Anisotropic Rabi model with a Stark term and a Kerr term: bounds on ⟨a†²a²⟩

A doublet (σz = ±1, σ₊ = σ₋† = |↑⟩⟨↓|) couples to an untruncated oscillator a. In units of a's quantum,
H = a†a + 0.5σz − 0.1σz a†a + 0.5a†²a² + 0.6(aσ₊ + a†σ₋) + 1.5(a†σ₊ + aσ₋).
Enclose ⟨a†²a²⟩ in the lowest of the states that H connects to |0,↓⟩ (no quanta).

Bounds are rounded outwards (lower ones down, upper ones up), and pivots are rounded down. Widths come from the printed numbers.

aσ₊ annihilates |0,↓⟩, and a†σ₊ and a†σ₋ alternately generate |0,↓⟩, |1,↑⟩, |2,↓⟩, |3,↑⟩, |4,↓⟩, …. In this chain d(n) = ⟨n|H|n⟩ and β(n) = ⟨n−1|H|n⟩², counting sites from 0.
|2j,↓⟩: d(2j) = 2j − 0.5 + 0.1(2j) + 0.5(2j)(2j−1) = 2j² + 1.2j − 0.5, β(2j) = 0.36(2j).
|2j+1,↑⟩: d(2j+1) = (2j+1) + 0.5 − 0.1(2j+1) + 0.5(2j+1)(2j) = 2j² + 2.8j + 1.4, β(2j+1) = 2.25(2j+1).
Thus d = −0.5, 1.4, 2.7, 6.2, 9.9, 15, 21.1, 27.8, … and β = 0, 2.25, 0.72, 6.75, 1.44, 11.25, 2.16, 15.75, ….

The lowest state is a trial state for H + εa†²a², whose lowest level therefore obeys E(ε) ≤ E(0) + ε⟨a†²a²⟩. So E(0) is needed from above, and E(±ε) from below. The state ψ = (200, −117, 31, −11, 1) has Σψ² = 54772 and Σdψ² = −20000 + 19164.6 + 2594.7 + 750.2 + 9.9 = 2519.4, and the links subtract 2(23400√2.25 + 3627√0.72 + 341√6.75 + 11√1.44) ≥ 78153.5, so ⟨H⟩ ≤ (2519.4 − 78153.5)/54772 ≤ −1.3808. Its own value of a†²a², (1922 + 726 + 12)/54772 ≈ 0.0486, is no bound.

For ε = 0.05, d(2j) = 2.2j² + 1.1j − 0.5 and d(2j+1) = 2.2j² + 2.9j + 1.4. For any weight q > 0, a link can lower the energy by at most qψ(n)² + (β/q)ψ(n−1)², by a completed square. So H ≥ diag R, with R(n) = d(n) − q(n) − β(n+1)/q(n+1) and q(0) = 0. The weights q(2j) = 1.25(2j) and q(2j+1) = 2(2j+1) give
R(2j) = 2.2j² + 1.1j − 0.5 − 1.25(2j) − 1.125 = 2.2j² − 1.4j − 1.625,
R(2j+1) = 2.2j² + 2.9j + 1.4 − 2(2j+1) − 0.288 = 2.2j² − 1.1j − 0.888.
Beyond site 4, R(n) ≥ R(5) = 5.712 ≥ x = −1.3787, so there the pivots of H − x, eliminated inwards by p(n) = d(n) − x − β(n+1)/p(n+1), are at least q(n). From q(5) = 10, rounding down:
p(4): 11.8787 − 11.25/10 → 10.7537
p(3): 7.8787 − 1.44/10.7537 → 7.7447
p(2): 4.1787 − 6.75/7.7447 → 3.3071
p(1): 2.7787 − 0.72/3.3071 → 2.5609
p(0): 0.8787 − 2.25/2.5609 → 0.0001
All are positive, so E(0.05) ≥ −1.3787.

For ε = −0.05, d(2j) = 1.8j² + 1.3j − 0.5 and d(2j+1) = 1.8j² + 2.7j + 1.4. The same q gives R(2j) = 1.8j² − 1.2j − 1.625 and R(2j+1) = 1.8j² − 1.3j − 0.888. Beyond site 4, R(n) ≥ R(5) = 3.712 ≥ x = −1.3837, and from q(5) = 10:
p(4): 10.6837 − 11.25/10 → 9.5587
p(3): 7.2837 − 1.44/9.5587 → 7.133
p(2): 3.9837 − 6.75/7.133 → 3.0373
p(1): 2.7837 − 0.72/3.0373 → 2.5466
p(0): 0.8837 − 2.25/2.5466 → 0.0001
So E(−0.05) ≥ −1.3837.

Hence ⟨a†²a²⟩ ≥ (−1.3787 + 1.3808)/0.05 = 0.042 and ⟨a†²a²⟩ ≤ (−1.3808 + 1.3837)/0.05 = 0.058. With more digits in the energies, and ⟨a†²a²⟩ ≈ 0.0494 as the scale:
last site kept | ε | lower | upper | width/⟨a†²a²⟩
2 | ±0.1 | −0.13 | 0.22 | 7.1
2 | ±0.01 | −1.65 | 1.73 | 68
2 | ±0.001 | −16.9 | 17.0 | 686
4 | ±0.1 | 0.044 | 0.056 | 0.24
4 | ±0.01 | 0.0458 | 0.0531 | 0.15
4 | ±0.001 | 0.018 | 0.081 | 1.3
7 | ±0.1 | 0.044 | 0.056 | 0.24
7 | ±0.01 | 0.0488 | 0.0500 | 0.024
7 | ±0.001 | 0.04933 | 0.04945 | 0.0024

The curvature −E″(0) ≈ 0.11 adds about 0.11|ε| to the width at small ε, while errors in the energies are divided by |ε|. From the row with last site 7 and ε = ±0.001, 0.04933 ≤ ⟨a†²a²⟩ ≤ 0.04945.